Quantum bond vibrations in [3]dendralene, C₆H₈

In a Su–Schrieffer–Heeger model without Coulomb terms, 6 π electrons in all, each of spin ½, move on 6 carbon atoms, bonded along 1–2–3–4, 3–5–6. The one-electron matrix h has −t on each of the 5 bonds, and each t is the coordinate of its own untruncated oscillator, with the potential (t − 1)²/κ and the quantum ω. In units of an unstrained bond's hopping, κ = 0.6 and ω = 0.2. Enclose the ground energy E, counted from the free oscillators' zero-point energy.

Bounds are rounded outwards (lower ones down, upper ones up), and both terms of a bond's energy are rounded so as to lower it. The tables' gaps come from the printed numbers.

At t = 1, det(x + h) = (x − 1)(x + 1)(x⁴ − 4x² + 1). The occupied Hückel levels are −1.932, −1.000, −0.518, which before rounding give −6.899. A Lewis structure that doubles 1–2, 3–4, 5–6, at t = 1.6, gives E ≤ −3·2.6 = −7.8.

At any geometry the electrons' energy is at least −tr|X|, with X = h − μ, and tr|X| ≤ tr(A + XA⁻¹X)/2 for every matrix A > 0. That is quadratic in the t's, so H lies above a set of softened harmonic oscillators. For μ = 0 and a diagonal A, each atom adds −A/2. A bond gains −ct², with c the mean of 1/A on its two atoms, and its ground energy is −c/(1 − κc) + (ω/2)(√(1 − κc) − 1).
A = 1.9, as in McClelland's bound, gives E ≥ −6·0.95 − 5(0.7693 + 0.0173) = −9.633. Better, take A = 1.5 on the three atoms with one bond, 2.1 on the two atoms with two bonds and 2.4 on the one atom with three bonds:
two bonds of type 1–2: c = 4/7, 1 − κc = 23/35, energy −0.8696 − 0.019
one bond of type 1–3: c = 13/24, 1 − κc = 27/40, energy −0.8025 − 0.0179
two bonds of type 2–3: c = 25/56, 1 − κc = 41/56, energy −0.6098 − 0.0145
So E ≥ −(3·1.5 + 2·2.1 + 1·2.4)/2 − 2·0.8886 − 1·0.8204 − 2·0.6243 = −9.3962.

From above, relaxing the bonds to t = 1 + κp, with p the bond order, moves the levels to −2.62, −1.56, −0.91, at an elastic cost of 1.655. From the unrounded levels, that determinant gives E ≤ −8.523, and mixing in states with one phonon and one electron–hole pair gives E ≤ −8.542 (10 ms). The unrounded levels' HOMO–LUMO gap goes from 1.035 to 1.822. The tables give upper minus lower bound relative to the upper bound's gain over Hückel, here 1.643. The choice A = |X|, with μ at the Fermi level, makes the inequality exact at one geometry. At the relaxed one its diagonal is 1.47, 1.88, 2.16, 1.34, 1.88, 1.47. The first two rows are worked above, and each later bound is a separate certificate with a full matrix A.
A | E ≥ | gap
a number | −9.633 | 66%
by number of bonds | −9.3962 | 52%
|X| with every t ≈ 1.41 | −8.814 | 17%
|X| at the relaxed geometry | −8.637 | 5.8%
optimized (7 ms) | −8.636 | 5.7%

At the relaxed geometry the comparison potential touches the true one and is convex, so for classical nuclei that geometry is the global minimum (to 10⁻⁶ in energy). The optimized A leaves frequencies of 0.70, 0.74, 0.76, 0.83, 0.86 times ω. Against the determinant it loses 0.113, 0.92% of that in the potential's minimum and 99.08% in zero-point energy, while the phonon admixture gains 0.019. Uncertified:
bonds | Hückel p | relaxed t | mean t in the lower bound
1–2, 5–6 | 0.91 | 1.56 | 1.55
2–3, 3–5 | 0.41 | 1.20 | 1.21
3–4 | 0.82 | 1.53 | 1.51

one change | range of relaxed t | E ≥, relaxed A | E ≥, optimized A | E ≤ | gap
ω = 0.03 | as above | −8.541 | −8.541 | −8.526 | 0.92%
ω = 0.3 | as above | −8.693 | −8.691 | −8.550 | 8.5%
ω = 0.5 | as above | −8.805 | −8.799 | −8.565 | 14%
ω = 1 | as above | −9.086 | −9.062 | −8.597 | 27%
κ = 0.1 | 1.04 to 1.09 | −7.190 | −7.190 | −7.169 | 7.8%
κ = 0.2 | 1.08 to 1.18 | −7.480 | −7.479 | −7.440 | 7.2%
κ = 0.3 | 1.11 to 1.28 | −7.769 | −7.769 | −7.714 | 6.7%
κ = 1.2 | 1.35 to 2.15 | −10.378 | −10.376 | −10.228 | 4.4%
κ = 1.5 | 1.40 to 2.44 | −11.252 | −11.250 | −11.083 | 4.0%